The saturation field of the spin-3/2 Heisenberg chain with three-site exchange

Each site n ∈ ℤ has a spin Sₙ of length 3/2 (ħ = 1), and

H = H₀ − h Sᶻ_total, with H₀ = Σₙ [Sₙ·Sₙ₊₁ − 0.1 {Sₙ·Sₙ₊₁, Sₙ₊₁·Sₙ₊₂}],

where braces are an anticommutator. Bracket h_sat, the least h at which the polarized state is a ground state.

Bounds and percentage ranges are rounded outwards (lower ends down, upper ends up). Excesses come from the printed numbers.

The polarized state has ⟨H₀⟩ = 9/4 − 0.1 × 81/8 = 1.2375 per site. A magnon (one spin lowered by a step) of momentum k costs h + T(k), with T(k) = −0.75 + 1.2 cos k − 0.45 cos 2k.

With u = cos k, h + T = h − 0.9u² + 1.2u − 0.3. This is h at k = 0 and h − 2.4 at k = π. Over all k, the largest root in h occurs at k = π. Below it a magnon lowers the energy, so h_sat ≥ h₁ = 2.4, where h + T = −0.9(u + 1)(u − 7/3).

N magnons that change H₀ by E prove h_sat ≥ −E/N. A site named twice is lowered twice. On Bloch sums of the magnon pairs S₁S₁, S₁S₂, S₁S₃ and S₁S₄ with momentum 0, H₀ changes by [[−2.4, 1.4√3, −0.6√3, 0], [1.4√3, −2.75, 1.8, −0.45], [−0.6√3, 1.8, −1.95, 1.2], [0, −0.45, 1.2, −1.5]], with lowest level at most −6.1809, so h_sat ≥ 3.0904, above h₁. Each row below limits the span from the first magnon to the last, in sites, which cramps the larger N.

N | greatest span | states | momentum | mean span | h_sat ≥ | above h₁?
2 | 48 | 49 | 0 | 1.1 | 3.1188 | yes
3 | 24 | 325 | π | 1.9 | 3.4991 | yes
4 | 12 | 454 | 0 | 3.0 | 3.6715 | yes
5 | 8 | 478 | π | 4.0 | 3.7777 | yes
6 | 6 | 392 | 0 | 4.5 | 3.8024 | yes

The six magnons favour S₁S₂S₃S₄S₅S₆ (2.0%), S₁S₁S₂S₃S₄S₅ (1.8%) and S₁S₂S₃S₄S₅S₅ (1.8%), with the rest spread over other configurations. A matrix-product state of bond dimension 16 has ⟨H₀⟩ ≤ −3.05111 and ⟨Sᶻ⟩ ≥ 0.48749 per site, which gives h_sat ≥ (1.2375 + 3.05111)/(1.5 − 0.48749) ≥ 4.2356.

From above, H is the sum of the translates of

K = (1/2) (S₁·S₂ + S₂·S₃) − (1/10) {S₁·S₂, S₂·S₃} − h[(1/3) (Sᶻ₁ + Sᶻ₂ + Sᶻ₃)],

whose polarized state lies below all its states with 1, 2, 3 and 4 magnons beyond h ≈ 2.700, 5.010, 5.894 and 4.420 respectively (no larger number needs more than the highest of these), so h_sat ≤ 5.894. Longer runs of sites, and added terms that cancel between translates, give these upper bounds:

cluster | equal shares | best terms added | excess over 4.2356 | time
S₁S₂S₃ | 5.894 | 4.463 | 5.4% | 0.1 s
S₁…S₄ | 5.039 | 4.397 | 3.8% | 0.2 s

So 4.2356 ≤ h_sat ≤ 4.397, which exceeds h₁ by 76.4 to 83.3%. The lower bound comes from the matrix-product state, and the upper from the row S₁…S₄, by separate certificates that are not printed.